Bound states of a waveguide link with two leads

· ← A · · B ·
· · C · D E F
· · G H I · ·
· J K L · · ·
← M · N · · ·

The lettered columns are 3, 3, 3, 2, 3 and 2 wide, and the rows, from the top, 3, 3, 3, 2 and 2 high. Each arrow continues its row or column to infinity. With hard walls, bound the eigenvalues λₙ of −∇² below the continuum.

Bounds are rounded outwards (lower ones down, upper ones up). Gaps and binding energies come from the printed numbers.

The leads are 2 and 3 wide, so the continuum's edge is π²/9 = 1.096623. Hersch's method gives each shared border its own number p, and adds p∫ψ² over that border to the energy on one side and −p∫ψ² on the other, which changes nothing in total. Each piece then separates into intervals with these Robin coefficients at their ends (∞ at walls), and λ₁ is at least the lowest piece's level. The table gives each interval's two coefficients and its ground state, with rounded constants and coordinates measured within the piece, and adds up the exact levels, each rounded down.

piece | x ends: ground state | y ends: ground state | level ≥
A | (0.77, ∞): sin(0.783(3−x)) | (−0.44, ∞): sinh(0.337(3−y)) | 0.612 − 0.114 = 0.498
B | (∞, ∞): sin(πx/3) | (−0.79, ∞): sinh(0.775(3−y)) | 1.096 − 0.601 = 0.495
C | (∞, ∞): sin(πx/3) | (−0.77, 0.44): cosh(0.774(3−y) + 0.65) | 1.096 − 0.600 = 0.496
D | (∞, 0.38): sin(0.972x) | (−0.69, ∞): sinh(0.665(3−y)) | 0.944 − 0.443 = 0.501
E | (−0.38, 0.84): sinh(0.340(3−x) + 0.43) | (∞, 0.79): sin(0.786y) | −0.116 + 0.618 = 0.502
F | (−0.84, ∞): sinh(0.765(2−x)) | (∞, ∞): sin(πy/3) | −0.585 + 1.096 = 0.511
G | (∞, 0.07): sin(0.565x) | (0.09, 0.77): sin(0.425(3−y) + 0.50) | 0.318 + 0.180 = 0.498
H | (−0.07, 0.56): sin(0.286(3−x) + 0.47) | (0.24, ∞): sin(0.643(3−y)) | 0.081 + 0.413 = 0.494
I | (−0.56, ∞): sinh(0.304(2−x)) | (∞, 0.69): sin(0.768y) | −0.093 + 0.589 = 0.496
J | (∞, −0.8): sinh(0.786x) | (0.65, ∞): sin(1.06(2−y)) | −0.618 + 1.124 = 0.506
K | (0.8, −0.27): sinh(0.161x + 0.20) | (∞, −0.09): sin(0.724y) | −0.026 + 0.523 = 0.497
L | (0.27, ∞): sin(0.654(3−x)) | (0.84, −0.24): sin(0.264y + 0.30) | 0.427 + 0.069 = 0.496
M | (1.4, ∞): sin(0.863(3−x)) | (∞, −0.65): sinh(0.489y) | 0.744 − 0.239 = 0.505
N | (∞, ∞): sin(πx/3) | (∞, −0.84): sinh(0.765y) | 1.096 − 0.585 = 0.511

The lead at M, with p = −1.4, has π²/4 − 1.4² ≥ 0.507 and the lead at A, with p = −0.77, has π²/9 − 0.77² ≥ 0.503. So λ₁ ≥ 0.494.

Cutting off a lead 1.5 widths down with a Robin wall of coefficient κ leaves a tail that costs at least its threshold minus κ². So λₙ is at least the smaller of that and the cut region's n-th level, which finite elements bound by Lehmann–Goerisch. The same functions, with tails that decay at the rate κ, give upper bounds. Binding is the edge minus the upper bound.

n | widest lead's κ | lower | upper | binding/edge | gap/binding
1 | 0.7399 | 0.548937 | 0.548943 | 49.9% | 0.0011%
2 | 0.4214 | 0.918851 | 0.918914 | 16.2% | 0.035%
3 | 0.2865 | 1.01443 | 1.01448 | 7.49% | 0.061%

Neumann cuts at the arrows' tails (Robin ones in narrower leads) leave level 4 at or above 1.116, so exactly three levels lie below the edge. The maps give the trial probabilities in percent (uncertified), with the sign of ψ, or ± where both signs matter.

n = 1, with under 1% in the leads:
 · <1  ·  · <1  ·
 ·  1  · <1 <1 <1
 · 31 35  1  ·  ·
<1 13 18  ·  ·  ·
<1  ·  1  ·  ·  ·

n = 2, with under 1% in the leads:
  ·  <1   ·   · +15   ·
  ·  <1   ·  +9 +69  +6
  ·  <1  <1  +1   ·   ·
 <1  <1  <1   ·   ·   ·
 <1   ·  <1   ·   ·   ·

n = 3, with 24% in the leads:
  · +41   ·   ·  <1   ·
  · +23   ·  <1  <1  <1
  ·  +6  −3  <1   ·   ·
 <1  <1  −3   ·   ·   ·
 <1   ·  <1   ·   ·   ·